Saturation field of competing exchange on the bilayer prismatic pentagonal lattice, J = (0.4, 1, 0.4, −1, 0.8)

Spins 1/2 sit on the infinite bilayer prismatic pentagonal lattice. Its 2D cell has six sites (A1, A2, B1 to B4), and B3(−1,0) is B3 shifted by (−1,0) cells. Each cell's 13 bonds form five symmetry classes:
class 1, J₁ = 0.4: B1–B3, B1–B3(−1,0), B2–B4, B2–B4(−1,0) (in a layer, making chains)
class 2, J₂ = 1: A1–B2, A1–B4(0,−1), A2–B1, A2–B3(0,−1) (in a layer, making three-site paths)
class 3, J₃ = 0.4: A1–A1(1,0), A2–A2(1,0) (in a layer, making chains)
class 4, J₄ = −1: B1–B2, B3–B4 (rungs, making dimers)
class 5, J₅ = 0.8: A1–A2 (rungs, making dimers)
H = Σ J Sᵢ·Sⱼ − h Σ Sᶻᵢ counts each bond once, with ħ = 1. Bound h*, the least h at which the fully polarized state is a ground state.

Bounds are rounded outwards (lower ones down, upper ones up). Gaps come from the printed bounds.

Let p₁, p₂, p₃, p₄, p₅ average the singlet projector Π = 1/4 − S·S by class, and n average ν = 1/2 − Sᶻ. A cell's energy exceeds the polarized state's by −1.6 p₁ − 4p₂ − 0.8 p₃ + 2p₄ − 0.8 p₅ + 6hn. Since 0 ≤ Πᵢⱼ ≤ νᵢ + νⱼ, and the antiferromagnetic couplings sum to 3.6 at A1 and 1.8 at B1, h* ≤ 3.6.

Give a magnon, or one flipped spin, the amplitudes u = −6, 6, −1, 1, −1, 1 on A1, A2, B1, B2, B3, B4, changing sign with each step along the first axis. A bond's Π is then (Δu)²/2, and by class Σ(Δu)² is 2 × 2² = 8, 4 × 7² = 196, 2 × 12² = 288, 2 × 2² = 8 and 144. So h* ≥ (0.4 × 8 + 196 + 0.4 × 288 − 8 + 0.8 × 144)/(2 × 76) = 527/190 > 2.773.

This optimized state lies below the polarized one for h under its entry, by interval arithmetic.
state | h* ≥
one magnon, with Bloch phases (178°, −92°) per cell | 2.774
A search for compact bound states of two, three or four magnons found none that beats one magnon.

Spread the coefficients of −1.6 p₁ − 4p₂ − 0.8 p₃ + 2p₄ − 0.8 p₅ + 6hn over a cluster to make an operator W, perhaps with added terms whose weights cancel over equivalent places. If W ≥ 0, then summing its symmetry copies shows that no state lies below the polarized one, so h* ≤ h. Here are two of 12 clusters tried with tuned weights, each the best trade-off of bound and simplicity in its size range, except II, picked as a weaker contrast:
I, a class-4 bond with four of its six neighbours and four further sites: B1, B2, B3, B4, B3(−1,0), B4(−1,0), A1(0,1), A2(0,1), A1(−1,1), A2(−1,1)
II, a pentagon with five of its twelve neighbours: A1, B2, B4, B2(1,0), A1(1,0), B3, A2, A2(1,0), B4(0,−1), B4(1,−1)
The table has the best h at which a search by Newton's method certified each, to 0.001, with the number of free weights in brackets.
cluster | sites | equal weights | tuned weights | added pair terms | added three-site terms | gap relative to 2.774 | seconds
I | 10 | 2.867 | 2.776 (2) | 2.776 (4) | 2.776 (8) | 0.072% | 2
II | 10 | 3.812 | 2.859 (6) | 2.859 (22) | not run | 3.1% | 2

At h = 2.78, number the sites of I from 1 to 10 and share out these weights evenly:
Π, class 1, total −1.6: −1.6 over 1–3, 1–5, 2–4, 2–6
Π, class 2, total −4: −4 over 3–8, 4–7, 5–10, 6–9
Π, class 3, total −0.8: −0.8 over 7–9, 8–10
Π, class 4, total 2: −0.98 over 1–2; 2.98 over 3–4, 5–6
Π, class 5, total −0.8: −0.8 over 7–8, 9–10
ν, A sites, total 5.56: 5.56 over 7, 8, 9, 10
ν, B sites, total 11.12: 2.83 over 1, 2; 8.29 over 3, 4, 5, 6
With 1 to 6 flipped spins, W's lowest levels are 0.00096, 0.014, 0.38, 1.4, 2.6, 4.7, and no other sector of flipped spins goes below the least of them. Interval Cholesky factorization proves W ≥ 0.00096 outside the polarized state, where it vanishes, so h* ≤ 2.78. The table's 2.776 comes from a separate certificate at that h, with the weights tuned to seven decimals.

The best upper bound is the table's entry for I with tuned weights, whose certificate isn't printed. So 2.774 ≤ h* ≤ 2.776. The two sides are only 0.002 apart.